Zero-range trimers of two identical ²³Na bosons and one ⁶Li atom

Two identical ²³Na bosons and one ⁶Li atom are at rest in the continuum, with orbital angular momentum L = 0. Units are such that ħ²/2m = 6/23 and 1. The ²³Na–⁶Li and ²³Na–²³Na pairs have zero-range s-wave forces, which act only while the third particle's wave number q is below Λ = 1. The scattering length is a₁ = −30, −100, −3000, ∞, 1000, 300 or 20 for the first, with a₂ = ∞. Enclose the trimers' energies E = −B.

Bounds and ranges are rounded outwards (lower ends down, upper ends up), with λ and each entry of Schur's maximum rounded up. Percentage excesses and successive ratios come from the printed bounds.

Counting levels. Below the dimer threshold, the number of levels under −B equals the number of eigenvalues above 1 of the Skorniakov–Ter-Martirosian kernel K(q, q′) on 0 < q < Λ (Birman–Schwinger). With k = ħ²/2m, a pair ij and its spectator l have kinetic energy κp² + νq², where κ = kᵢ + kⱼ and ν = kₗ + kᵢkⱼ/κ, and d(q) is the pair's inverse scattering amplitude. Passing a particle k from a pair κ to a pair κ′ contributes w/(π sin φ) times the Legendre function Q₀(z) = artanh(1/z), where sin φ = k/√(κκ′) and w counts the exchanges:
²³Na–⁶Li has κ = 29/23 and ν ≈ 0.4678, so d₁(q) = √(0.3710q² + (23/29)B) − 1/a₁;
²³Na–²³Na has κ = 12/23 and ν = 26/23, so d₂(q) = √((13/6)q² + (23/12)B) − 1/a₂;
w = 1 and sin φ ≈ 0.7931 give K₁₁ ≈ 0.4013 Q₀[((29/23)q² + (29/23)q′² + B)/(2qq′)]/√(d₁(q) d₁(q′));
w = √2 and sin φ ≈ 0.3216 give K₁₂ ≈ 1.400 Q₀[((12/23)q² + (29/23)q′² + B)/((12/23)qq′)]/√(d₁(q) d₂(q′)).
K is symmetric, and its other blocks vanish. These decimals are rounded, and everything is calculated from the unrounded κ, ν and sin φ.

Scale invariance. At B = 1/a = 0 and without the cut-off, each block multiplies q^(is − 1/2) by 2w sinh(φs)/[s sin 2φ cosh(πs/2)], with q measured in units of √κ. At s = 0 these form the matrix [1.8960, 1.5206; 1.5206, 0], whose top eigenvalue is at most λ = 2.74. It falls to 1 at s₀ ∈ [1.13311, 1.13312], so when every a is infinite there is an Efimov tower, with energy ratios tending to exp(2π/s₀) ≈ 256.0. Since Q₀ is positive and falls as B grows, Schur's test rules out levels below −B if d(q) ≥ λq√(ν/κ) for all q < Λ. Take a₁ = −100. The worst q is Λ, so B ≤ max of κ(λΛ√(ν/κ) + 1/a)² − νΛ², that is of 3.01 and 7.36.

Sharper tests. A trace of K² or K⁴ below 1 also excludes levels. For two-sided bounds, K is interpolated at n Gauss points on each of about 7 panels (more at shallower depths). Analyticity bounds the error in the Hilbert–Schmidt norm by a δ ∝ 3⁻ⁿ, and no eigenvalue moves by more. For the lowest level:
test | B ≥ | B ≤ | its excess over the best lower bound | time
Schur's test | – | 7.36 | 18303% | <0.01 s
tr K² < 1 | – | 0.0497 | 24% | 0.1 s
tr K⁴ < 1 | – | 0.040380 | 0.96% | 0.1 s
n = 7, δ ≈ 0.057 | 0.022 | 0.053 | 33% | 0.2 s
n = 10, δ ≈ 0.0021 | 0.0395 | 0.0405 | 1.3% | 0.1 s
n = 14, δ ≈ 2.6×10⁻⁵ | 0.039989 | 0.040000 | 0.014% | 0.2 s
n = 19, δ ≈ 1.1×10⁻⁷ | 0.03999449 | 0.03999462 | 0.00033% | 0.2 s
At that level K's largest eigenvalues in size are about 1.000, −0.307, 0.189, −0.043 and 0.042; all but the 1 are slack in the traces. The leading eigenvector is 77% ²³Na–⁶Li and 23% ²³Na–²³Na. As the depth below threshold shrinks, the three highest eigenvalues rise (uncertified; the trace runs over all, unrounded):
depth | first | second | third | tr K²
4 | 0.0381 | 0.00020 | 2.2×10⁻⁶ | 0.001576
0.4 | 0.3584 | 0.0217 | 0.00206 | 0.1410
0.04 | 1.000 | 0.1894 | 0.0418 | 1.134
0.004 | 1.497 | 0.4905 | 0.1613 | 2.747
0.0004 | 1.765 | 0.7745 | 0.3239 | 4.228
4×10⁻⁶ | 1.904 | 1.030 | 0.5501 | 5.720
4×10⁻⁸ | 1.910 | 1.055 | 0.5943 | 5.998

The spectrum, with n = 19 (14 for the last column) and up to five levels. Depths are measured from the threshold.
a₁ | threshold B | depths of the levels | any other is shallower than
−30 | 0 | [0.03263, 0.03264] | 5×10⁻¹⁰
−100 | 0 | [0.03999, 0.04000]; [1.369×10⁻⁵, 1.370×10⁻⁵] | 5×10⁻¹⁰
−3000 | 0 | [0.04327, 0.04328]; [0.0001551, 0.0001552]; [2.474×10⁻⁷, 2.475×10⁻⁷] | 5×10⁻¹⁰
∞ | 0 | [0.043386, 0.043387]; [0.00016262, 0.00016263]; [6.3523×10⁻⁷, 6.3526×10⁻⁷]; [2.4816×10⁻⁹, 2.4819×10⁻⁹] | 5×10⁻¹⁰
1000 | 1.261×10⁻⁶ | [0.04373, 0.04374]; [0.0001849, 0.0001850]; [1.691×10⁻⁶, 1.692×10⁻⁶] | 5×10⁻¹⁰
300 | 1.401×10⁻⁵ | [0.04453, 0.04454]; [0.0002338, 0.0002339]; [2.178×10⁻⁶, 2.179×10⁻⁶] | 1×10⁻⁹
20 | 0.003152 | [0.05940, 0.05941]; [0.0005359, 0.0005360] | 3×10⁻⁷
At a = ∞ successive ratios lie in [266.7, 266.8], [255.9, 256.1] and [255.9, 256.0], against the limit of about 256.0.